Relaxation rate of a birth–death process with inflow

A count n = 0, 1, 2, … rises by one at rate b(n) = 12 (inflow) and falls by one at rate d(n) = 2n + 3n/(n + 1) (decay + Michaelis–Menten removal). Bound the generator's gap Δ, with no cut-off on n.

Bounds are rounded outwards (lower ones down, upper ones up), and the constant B in Hardy's inequality is rounded up. Percentages come from the printed bounds.

For any observable f, the differences f(n+1) − f(n) decay under a tridiagonal matrix whose row n is −d(n), a(n) = b(n) + d(n+1), −b(n+1). Constants drop out, so its lowest level is Δ. A positive trial vector with successive ratios v(n) gives Chen's Barta-type bound Δ ≥ inf κ(n), κ = a(n) − d(n)/v(n−1) − b(n+1)v(n).
With v = 1, κ = (2n² + 6n + 7)/[(n + 1)(n + 2)], and runs 3.5, 2.5, 2.25, 2.15, 2.1, 29/14, …. Its infimum is the limit n → ∞, so Δ ≥ 2.

From π(n+1)/π(n) = b(n)/d(n+1), the equilibrium π runs 0.0146, 0.0500, 0.1000, 0.1455, 0.1679, 0.1612, 0.1327, 0.0958, 0.0616, 0.0357, 0.0189, 0.0091, 0.0041, …, with median 5. Hardy's inequality gives Δ ≥ 1/(4B), where B is the largest product of a tail's probability and the resistance Σ1/(πb) between it and the median. From the unrounded π, the largest on each side are 0.310 × 1.07 for n ≤ 3 and 0.132 × 2.01 for n ≥ 8. So Δ ≥ 1/(4 × 0.332) ≥ 0.753.

To force κ ≥ x, take p(n) = b(n+1)v(n) from the pivots p(n) = a(n) − x − b(n)d(n)/p(n−1):
n | b | d | a | p at x = 2.12, rounded down | at 2.13, up
0 | 12 | 0 | 15.5 | 13.38 | 13.37
1 | 12 | 3.5 | 18 | 12.74 | 12.729
2 | 12 | 6 | 20.25 | 12.478 | 12.464
3 | 12 | 8.25 | 22.4 | 12.346 | 12.328
4 | 12 | 10.4 | 24.5 | 12.271 | 12.247
5 | 12 | 12.5 | 186/7 | 12.227 | 12.194
6 | 12 | 102/7 | 28.625 | 12.204 | 12.156
7 | 12 | 16.625 | 92/3 | 12.199 | 12.126
8 | 12 | 56/3 | 32.7 | 12.217 | 12.098
9 | 12 | 20.7 | 382/11 | 12.274 | 12.065
10 | 12 | 250/11 | 36.75 | 12.41 | 12.016
11 | 12 | 24.75 | 504/13 | 12.716 | 11.923
12 | 12 | 348/13 | 571/14 | 13.403 | 11.714
13 | 12 | 403/14 | 42.8 | 14.907 | 11.182
14 | 12 | 30.8 | 44.8125 | – | 9.6294
15 | 12 | 32.8125 | 796/17 | – | 3.8032
16 | 12 | 592/17 | 293/6 | – | −63.173
As p(13) ≥ (6/5)b(14), continue with v = 6/5. Then κ(14 + j) − 2.12 ≥ (50j³ + 1947j² + 24232j + 94530)/[150(j + 15)(j + 16)] ≥ 0, so Δ ≥ 2.12. The pivot −63.173 shows that a finite block has a level at or below 2.13, so Δ ≤ 2.13.

The same two tests, with x optimized:
pivots kept | tail v | Δ ≥ | Δ ≤ | width over the best upper bound | seconds
3 | 51/50 | 2.063 | 7.31 | 247% | 0.07
6 | 51/50 | 2.099 | 3.67 | 74% | 0.06
9 | 51/50 | 2.1186 | 2.52 | 19% | 0.07
12 | 51/50 | 2.1259 | 2.193 | 3.2% | 0.05
15 | 51/50 | 2.12754 | 2.1335 | 0.28% | 0.06
18 | 51/50 | 2.12768 | 2.12797 | 0.014% | 0.06
21 | 51/50 | 2.12769 | 2.12771 | <0.001% | 0.07

So 2.12769 ≤ Δ ≤ 2.12771, a width of under 0.001% of the upper bound. Hardy reaches 35% of that bound, and v = 1 reaches 94%. The test function n has ⟨b⟩/Var n ≈ 12.0/5.63, about 1.00 times that bound (uncertified).